Proving the ground-state spin of a square-planar d⁶ complex as the crystal field varies

The cluster has seven orbitals and 10 electrons, with model parameters in eV:
- ion A: orbitals xz, yz, xy, z² and x²−y² at ε = −37.2, with x²−y² raised by 2; U = 8, J = 0.8
- ligand L: orbitals z² and x²−y² at ε = 0; no interaction
Each atom has Σ εᵢnᵢ + U Σ nᵢ↑nᵢ↓, plus Kanamori's (U − 5J/2)nᵢnⱼ − 2J Sᵢ·Sⱼ + J(c†ᵢ↑c†ᵢ↓cⱼ↓cⱼ↑ + h.c.) for each pair of its orbitals. The hopping −t Σσ (c†ᵢσ cⱼσ + h.c.) has t = 0.6 for A(z²)–L(z²); t = 1.02 for A(x²−y²)–L(x²−y²). Ligand orbitals are named after the d orbitals whose symmetry they share.

Let H(λ) be this Hamiltonian with λ eV added to the levels of A(z²) and A(x²−y²). E(S) is the finite model's lowest energy with 10 electrons and total spin S. Which spin is lowest at each point of 0.5 ≤ λ ≤ 3?

Lower bounds are rounded down, intervals where the spin is proved are rounded inwards, and those that contain a crossing outwards. Percentages come from the printed intervals.

Values on a grid prove nothing in between, but each E is a minimum of functions linear in λ, and so is concave. It therefore lies above the chord through any two lower bounds, between their points, and below the straight line ⟨H(λ)⟩ of any one trial state, whose slope is that state's occupation of the raised orbitals. The lower bounds below come from verified Cholesky factorizations (the numbers of multiplets are 196 for S = 0, 210 for S = 1 and 35 for S = 2; 0.3 s in all), and the lines from the lowest state at each point, rounded upwards.

λ | E(0) ≥ | line above E(0) | E(1) ≥ | line above E(1) | E(2) ≥ | line above E(2)
0.5 | −129.4896 | −129.8624 + 0.7459λ | −130.4556 | −131.1677 + 1.4244λ | −130.9502 | −131.9937 + 2.0874λ
1.2 | −129.0332 | −129.7081 + 0.5626λ | −129.4984 | −131.0763 + 1.3151λ | −129.4981 | −131.974 + 2.0634λ
1.8 | −128.7363 | −129.5138 + 0.4321λ | −128.7320 | −130.969 + 1.2429λ | −128.2644 | −131.954 + 2.0499λ
3 | −128.3337 | −129.1034 + 0.2567λ | −127.3027 | −130.7487 + 1.1487λ | −125.8156 | −131.9149 + 2.0332λ

The lines above E(0) from λ = 1.8 and 3 meet at λ ≈ 2.3398, at a height of −128.5028. The nearest rival chord, under E(1), is at −128.0891 there and clears both ends too, so S = 0 on that whole interval. Between λ = 0.5 and 1.2, the chord under E(1) minus the line −131.9937 + 2.0874λ above E(2) goes from 0.4944 to −0.00958, which gives S = 2 from 0.5 up to 1.186. Between λ = 1.2 and 1.8, the chord under E(0) minus the line −131.0763 + 1.3151λ above E(1) goes from 0.46498 to −0.02718, which gives S = 1 from 1.2 up to 1.766. Between λ = 1.8 and 1.2, the chord under E(1) minus the line −129.5138 + 0.4321λ above E(0) goes from 0.00402 to −0.50312, which gives S = 0 from 1.8 down to 1.7953. The points were chosen one at a time, each near the middle of a long stretch that was still open. Using every interval's chords and the lines from its two ends, they decide this much:

point added | proved | share of the range left open
0.5 and 3 | S = 2 on (0.5, 1.09); S = 1 on (1.29, 1.5); S = 0 on (1.98, 3) | 27%
1.8 | S = 2 on (0.5, 1.153); S = 1 on (1.233, 1.793); S = 0 on (1.796, 3) | 3.3%
1.2 | S = 2 on (0.5, 1.1993); S = 1 on (1.1999, 1.7939); S = 0 on (1.7953, 3) | 0.080%

The quintet and the triplet cross somewhere in 1.1993 ≤ λ ≤ 1.1999. At λ = 1.2 their lines' slopes are 2.0634 and 1.3151, so raising λ favours the triplet. The triplet and the singlet cross somewhere in 1.7939 ≤ λ ≤ 1.7953. At λ = 1.8 their lines' slopes are 1.2429 and 0.4321, so raising λ favours the singlet.